Weighted Anderson clusters for the spin-½ Heisenberg ladder with unequal legs, and with four-spin exchange

Each cell n ∈ ℤ has spins aₙ and bₙ of length ½ (ħ = 1), and

H = Σₙ [aₙ·aₙ₊₁ + 0.25 bₙ·bₙ₊₁ + 1.5 aₙ·bₙ + 2 (aₙ·aₙ₊₁)(bₙ·bₙ₊₁)].

Bound the ground-state energy per cell, e, by sharing each coupling among its copies in a finite cluster, equally and then optimally.

Gaps come from the printed, rounded bounds.

If the translates of K add up to H, then e is at least K's lowest level. All bounds are verified and rounded outwards. On the consecutive sites a₁, b₁, a₂, b₂ (written a₁…b₂), equal shares give

K = a₁·a₂ + (1/4) b₁·b₂ + (3/4) (a₁·b₁ + a₂·b₂) + 2 (a₁·a₂)(b₁·b₂).

For total spin 1, with a₁ + b₁ and a₁ + b₁ + a₂ of lengths (0, ½), (1, ½) or (1, 3/2), the matrix is [[−1/2, −5√3/16, √6/8], [−5√3/16, −5/8, √2/8], [√6/8, √2/8, −3/16]]. The sectors of K begin at −(1 + 2√31)/16 ≈ −0.758 for total spin 0 (2 multiplets), −(11 + 6√2)/16 ≈ −1.218 for 1 (3) and 0.8125 for 2 (1). So e ≥ −1.218.

On a₁…a₃, equal shares give

K = (1/2) (a₁·a₂ + a₂·a₃) + (1/4) b₁·b₂ + (3/4) (a₁·b₁ + a₂·b₂) + 2 (a₁·a₂)(b₁·b₂).

The sectors of K begin at −1.1574 for total spin ½ (5 multiplets), −0.948 for 3/2 (4) and 0.8125 for 5/2 (1). So e ≥ −1.158.

The lowest multiplet has ⟨a₁·a₂⟩ = −0.22 and ⟨a₂·a₃⟩ = −0.55; ⟨a₁·b₁⟩ = −0.49 and ⟨a₂·b₂⟩ = −0.17. To first order, moving part of a positive coupling to a copy with a higher mean raises the level. Optimizing and rounding gives

K = 0.6 a₁·a₂ + 0.4 a₂·a₃ + 0.25 b₁·b₂ + 0.6 a₁·b₁ + 0.9 a₂·b₂ + 2 (a₁·a₂)(b₁·b₂).

The sectors of K begin at −1.112 for total spin ½, −1.032 for 3/2 and 0.8125 for 5/2. So e ≥ −1.112. This cluster's −1.111 in the table below uses the shares before rounding.

Matrix-product states of bond dimension χ give e ≤ −0.877 (χ = 2), −0.919 (χ = 4), −0.924 (χ = 8), −0.929 (χ = 16), −0.932 (χ = 32) and −0.933 (χ = 48). For 12 of the 21 clusters tried, picked by their results, the table has the lower bound with equal shares, that level's total spin, and the bound with optimized shares. A gap is the distance to −0.933 as a fraction of |e| ≈ 0.933.

cluster | spins | states | equal shares | total spin | gap | optimized | gap | time
a₁…b₂ | 4 | 16 | −1.218 | 1 | 31% | −1.218 | 31% | 0.01 s
a₁…a₃ | 5 | 32 | −1.158 | ½ | 24% | −1.111 | 19% | 0.01 s
a₁…b₃ | 6 | 64 | −1.133 | 1 | 21% | −1.028 | 10% | 0.02 s
a₁…a₄ | 7 | 128 | −1.075 | ½ | 15% | −1.006 | 7.8% | 0.03 s
a₁…b₄ | 8 | 256 | −1.061 | 1 | 14% | −0.974 | 4.4% | 0.1 s
a₁…a₅ | 9 | 512 | −1.060 | ½ | 14% | −0.972 | 4.2% | 0.2 s
a₁…b₅ | 10 | 1024 | −1.029 | 1 | 10% | −0.967 | 3.6% | 0.4 s
a₁…a₆ | 11 | 2048 | −1.020 | 3/2 | 9.3% | −0.963 | 3.2% | 1 s
a₁…b₆ | 12 | 4096 | −1.023 | 1 | 9.6% | −0.959 | 2.8% | 4 s
a₁…a₇ | 13 | 8192 | −1.014 | ½ | 8.7% | −0.956 | 2.5% | 4 s
a₁…b₇ | 14 | 16384 | −1.001 | 1 | 7.3% | −0.951 | 1.9% | 10 s
b₁…a₈ | 14 | 16384 | −1.016 | 0 | 8.9% | −0.956 | 2.5% | 11 s

So −0.951 ≤ e ≤ −0.933. The lower bound comes from the row a₁…b₇, by a separate certificate that is not printed. Optimized, a₁…b₄ already beats the −1.001 of 14 spins with equal shares. On a₁…a₆ optimizing gains 0.057. With the rest kept equal, reweighting aₙ·aₙ₊₁ alone recovers 22% of the unrounded gain; bₙ·bₙ₊₁ alone, 9%; aₙ·bₙ alone, 40%; (aₙ·aₙ₊₁)(bₙ·bₙ₊₁) alone, 15% (separate gains need not add up).

On a₁…b₇, the rounded shares below, listed from left to right, prove e ≥ −0.952. This cluster's −0.951 in the table above uses the shares before rounding. At the optimum, some state of the lowest level gives all copies of a term one mean. The means are uncertified.

term | copies' means at equal shares | new shares | common mean at the optimum | trial state
aₙ·aₙ₊₁ | −0.19, −0.45, −0.21, −0.21, −0.45, −0.19 | 0.08, 0.17, 0.25, 0.25, 0.17, 0.08 | −0.274 | −0.260
bₙ·bₙ₊₁ | −0.03, 0.08, −0.05, −0.05, 0.08, −0.03 | 0.02, 0.05, 0.05, 0.06, 0.05, 0.02 | −0.043 | −0.031
aₙ·bₙ | −0.66, −0.27, −0.27, −0.51, −0.27, −0.27, −0.66 | 0.05, 0.19, 0.32, 0.38, 0.32, 0.19, 0.05 | −0.364 | −0.383
(aₙ·aₙ₊₁)(bₙ·bₙ₊₁) | 0.01, −0.12, −0.03, −0.03, −0.12, 0.01 | 0.14, 0.36, 0.5, 0.5, 0.36, 0.14 | −0.060 | −0.045

Periodic rings have the uncertified energies per cell −0.9440 for 6 cells (inside [−0.951, −0.933]), −0.9400 for 7 (inside) and −0.9464 for 8 (inside).

With coupling J on (aₙ·aₙ₊₁)(bₙ·bₙ₊₁), the cluster a₁…a₃ has these rounded best shares. The upper bounds use χ ≤ 16.

J | equal-share bound | shares of aₙ·aₙ₊₁ | aₙ·bₙ | e ≥ | e ≤
0.5 | −1.179 | 0.7, 0.3 | 0.4, 1.1 | −1.136 | −1.113
1 | −1.118 | 1, 0 | 0.75, 0.75 | −1.031 | −0.994
3 | −1.304 | 0.6, 0.4 | 0.6, 0.9 | −1.279 | −1.002
4 | −1.475 | 0.55, 0.45 | 0.6, 0.9 | −1.458 | −1.116